A sum of squares for a p-wave superconductor on a tetrahedron

The c are fermion operators, and n = c†c. The number of particles is free. Enclose the lowest eigenvalue E₀ of
  (a) H = (c₂c₁ + c₃c₁ + c₄c₁ + c₃c₂ + c₄c₂ + c₄c₃ − 3c†₁c₂ − 3c†₁c₃ − 3c†₁c₄ − 3c†₂c₃ − 3c†₂c₄ − 3c†₃c₄ + h.c.)
  (b) H = (c₂c₁ + c₃c₁ + 2c₄c₁ + c₃c₂ + 2c₄c₂ + 2c₄c₃ − c†₁c₂ − c†₁c₃ − c†₁c₄ − c†₂c₃ − c†₂c₄ − c†₃c₄ + h.c.)

Bounds are rounded outwards (lower ones down, upper ones up). Unless stated otherwise, percentages come from the rounded numbers as printed.

(a) The aim is to write the energy as a constant plus squares A†A, whose means cannot be negative. H is unchanged by complex conjugation. Average the ground state over the group that this generates, and write ≃ between operators that then have equal means. Then H ≃ 2c₂c₁ + 2c₃c₁ + 2c₄c₁ + 2c₃c₂ + 2c₄c₂ + 2c₄c₃ − 6c†₁c₂ − 6c†₁c₃ − 6c†₁c₄ − 6c†₂c₃ − 6c†₂c₄ − 6c†₃c₄. Take
  A₁ = 2c₁ − 2c₄ + 5c†₁ + 6c†₂ + 6c†₃ + 5c†₄
    A₁†A₁ = 122 − 21n₁ − 36n₂ − 36n₃ − 21n₄ + (12c₂c₁ + 12c₃c₁ + 20c₄c₁ + 12c₄c₂ + 12c₄c₃ − 30c†₁c₂ − 30c†₁c₃ − 29c†₁c₄ − 36c†₂c₃ − 30c†₂c₄ − 30c†₃c₄ + h.c.) ≃ 122 − 21n₁ − 36n₂ − 36n₃ − 21n₄ + 24c₂c₁ + 24c₃c₁ + 40c₄c₁ + 24c₄c₂ + 24c₄c₃ − 60c†₁c₂ − 60c†₁c₃ − 58c†₁c₄ − 72c†₂c₃ − 60c†₂c₄ − 60c†₃c₄
  A₂ = 3c₁ − 6c₂ + 3c₄ − c†₃ − c†₄
    A₂†A₂ = 2 + 9n₁ + 36n₂ − n₃ + 8n₄ − (3c₃c₁ + 3c₄c₁ − 6c₃c₂ − 6c₄c₂ − 3c₄c₃ + 18c†₁c₂ − 9c†₁c₄ + 18c†₂c₄ + c†₃c₄ + h.c.) ≃ 2 + 9n₁ + 36n₂ − n₃ + 8n₄ − 6c₃c₁ − 6c₄c₁ + 12c₃c₂ + 12c₄c₂ + 6c₄c₃ − 36c†₁c₂ + 18c†₁c₄ − 36c†₂c₄ − 2c†₃c₄
  A₃ = 4c₁ + 2c₂ − 8c₃ + 3c₄ + c†₁ + 2c†₂ + c†₃
    A₃†A₃ = 6 + 15n₁ + 63n₃ + 9n₄ + (6c₂c₁ + 12c₃c₁ − 3c₄c₁ + 18c₃c₂ − 6c₄c₂ − 3c₄c₃ + 6c†₁c₂ − 33c†₁c₃ + 12c†₁c₄ − 18c†₂c₃ + 6c†₂c₄ − 24c†₃c₄ + h.c.) ≃ 6 + 15n₁ + 63n₃ + 9n₄ + 12c₂c₁ + 24c₃c₁ − 6c₄c₁ + 36c₃c₂ − 12c₄c₂ − 6c₄c₃ + 12c†₁c₂ − 66c†₁c₃ + 24c†₁c₄ − 36c†₂c₃ + 12c†₂c₄ − 48c†₃c₄
Let W = 2A₁†A₁ + 2A₂†A₂ + A₃†A₃, and compare it with the energy term by term:
operator | coefficient in W | in 30H
c†₁c₂ | 2·(−60) + 2·(−36) + 12 = −180 | −180
c†₁c₃ | 2·(−60) − 66 = −186 | −180
c†₁c₄ | 2·(−58) + 2·18 + 24 = −56 | −180
c†₂c₃ | 2·(−72) − 36 = −180 | −180
c†₂c₄ | 2·(−60) + 2·(−36) + 12 = −180 | −180
c†₃c₄ | 2·(−60) + 2·(−2) − 48 = −172 | −180
c₂c₁ | 2·24 + 12 = 60 | 60
c₃c₁ | 2·24 + 2·(−6) + 24 = 60 | 60
c₄c₁ | 2·40 + 2·(−6) − 6 = 62 | 60
c₃c₂ | 2·12 + 36 = 60 | 60
c₄c₂ | 2·24 + 2·12 − 12 = 60 | 60
c₄c₃ | 2·24 + 2·6 − 6 = 54 | 60
n₁ | 2·(−21) + 2·9 + 15 = −9 | 0
n₄ | 2·(−21) + 2·8 + 9 = −17 | 0
n₂ | 2·(−36) + 2·36 = 0 | 0
n₃ | 2·(−36) + 2·(−1) + 63 = −11 | 0
1 | 2·122 + 2·2 + 6 = 254 | 0
So 30H ≃ W − 254 + 9n₁ + 11n₃ + 17n₄ − 2c₄c₁ + 6c₄c₃ + 6c†₁c₃ − 124c†₁c₄ − 8c†₃c₄. As ⟨W⟩ ≥ 0 and products of n's have means in [0, 1] and the other terms in [−½, ½], E₀ ≥ (−254 − 1 − 3 − 3 − 62 − 4)/30 = −109/10 = −10.9.

For an upper bound, take the state (unnormalized; a ket lists its sites' occupations, and its own creation operators stand in the order of those sites):
  6|1000⟩ + 6|0100⟩ + 6|0010⟩ + 6|0001⟩ − |1110⟩ − |1101⟩ − |1011⟩ − |0111⟩ on sites 1, 2, 3 and 4, with ⟨c†₁c₂⟩ = ⟨c†₁c₄⟩ = ⟨c†₂c₃⟩ = ⟨c†₃c₄⟩ = 1/4, ⟨c†₁c₃⟩ = ⟨c†₂c₄⟩ = 35/148, ⟨c₂c₁⟩ = ⟨c₃c₂⟩ = ⟨c₄c₃⟩ = −3/37, ⟨c₃c₁⟩ = ⟨c₄c₂⟩ = 0, ⟨c₄c₁⟩ = 3/37
This gives −24·(1/4) − 12·(35/148) = −327/37 from the hopping and 6·(−3/37) + 2·(3/37) = −12/37 from the pairing. So ⟨H⟩ = −339/37 ≤ −9.1621.

Hence −10.9 ≤ E₀ ≤ −9.1621, a gap of 19% of the energy that the trial state gains by hopping and pairing (9.162). Numerically (uncertified) E₀ ≈ −9.1713, so the lower bound has over 99% of the slack. Of the unrounded lower bound's slack in the ground state, in shares rounded to add up, the squares in turn hold 3%, 1%, 1%, and the leftover terms 95%.

(b) Average as before. Then H ≃ 2c₂c₁ + 2c₃c₁ + 4c₄c₁ + 2c₃c₂ + 4c₄c₂ + 4c₄c₃ − 2c†₁c₂ − 2c†₁c₃ − 2c†₁c₄ − 2c†₂c₃ − 2c†₂c₄ − 2c†₃c₄. Take
  A₁ = 5c₃ − c₄ + c†₃ + 3c†₄
    A₁†A₁ = 10 + 24n₃ − 8n₄ + (16c₄c₃ − 8c†₃c₄ + h.c.) ≃ 10 + 24n₃ − 8n₄ + 32c₄c₃ − 16c†₃c₄
  A₂ = 4c₁ − c₃ − 4c₄ + 4c†₁ + 5c†₂ + 4c†₃ + c†₄
    A₂†A₂ = 58 − 25n₂ − 15n₃ + 15n₄ + (20c₂c₁ + 20c₃c₁ + 20c₄c₁ + 5c₃c₂ + 20c₄c₂ + 15c₄c₃ − 20c†₁c₂ − 20c†₁c₃ − 20c†₁c₄ − 20c†₂c₃ − 5c†₂c₄ + h.c.) ≃ 58 − 25n₂ − 15n₃ + 15n₄ + 40c₂c₁ + 40c₃c₁ + 40c₄c₁ + 10c₃c₂ + 40c₄c₂ + 30c₄c₃ − 40c†₁c₂ − 40c†₁c₃ − 40c†₁c₄ − 40c†₂c₃ − 10c†₂c₄
  A₃ = 5c₂ − 3c₄ + 3c†₃ + 4c†₄
    A₃†A₃ = 25 + 25n₂ − 9n₃ − 7n₄ + (15c₃c₂ + 20c₄c₂ + 9c₄c₃ − 15c†₂c₄ − 12c†₃c₄ + h.c.) ≃ 25 + 25n₂ − 9n₃ − 7n₄ + 30c₃c₂ + 40c₄c₂ + 18c₄c₃ − 30c†₂c₄ − 24c†₃c₄
Let W = A₁†A₁ + A₂†A₂ + A₃†A₃:
operator | in W | in 20H
c†₁c₂ | −40 | −40
c†₁c₃ | −40 | −40
c†₁c₄ | −40 | −40
c†₂c₃ | −40 | −40
c†₂c₄ | −10 − 30 = −40 | −40
c†₃c₄ | −16 − 24 = −40 | −40
c₂c₁ | 40 | 40
c₃c₁ | 40 | 40
c₄c₁ | 40 | 80
c₃c₂ | 10 + 30 = 40 | 40
c₄c₂ | 40 + 40 = 80 | 80
c₄c₃ | 32 + 30 + 18 = 80 | 80
n₃ | 24 − 15 − 9 = 0 | 0
n₄ | −8 + 15 − 7 = 0 | 0
n₂ | −25 + 25 = 0 | 0
1 | 10 + 58 + 25 = 93 | 0
So 20H ≃ W − 93 + 40c₄c₁. Thus E₀ ≥ (−93 − 20)/20 = −5.65.

For an upper bound, take the state:
  6|0000⟩ − 2|1100⟩ − |1010⟩ − 5|1001⟩ − 2|0110⟩ − 4|0101⟩ − 4|0011⟩ + 2|1111⟩ on sites 1, 2, 3 and 4, with ⟨c†₁c₂⟩ = 11/53, ⟨c†₁c₃⟩ = 8/53, ⟨c†₁c₄⟩ = −6/53, ⟨c†₂c₃⟩ = 9/53, ⟨c†₂c₄⟩ = ⟨c₃c₁⟩ = 1/53, ⟨c†₃c₄⟩ = 13/106, ⟨c₂c₁⟩ = −10/53, ⟨c₄c₁⟩ = −17/53, ⟨c₃c₂⟩ = ⟨c₄c₂⟩ = −11/53, ⟨c₄c₃⟩ = −14/53
This gives −2·(11/53) − 2·(8/53) − 2·(−6/53) − 2·(9/53) − 2·(1/53) − 2·(13/106) = −59/53 from the hopping and 2·(−10/53) + 2·(1/53) + 4·(−17/53) + 6·(−11/53) + 4·(−14/53) = −208/53 from the pairing. So ⟨H⟩ = −267/53 ≤ −5.0377.

Hence −5.65 ≤ E₀ ≤ −5.0377, a gap of 12% of the energy that the trial state gains by hopping and pairing (5.038). Numerically E₀ ≈ −5.0516, so the lower bound has 98% of the slack. The squares hold 5%, 15%, 22%, and the leftover terms 58%.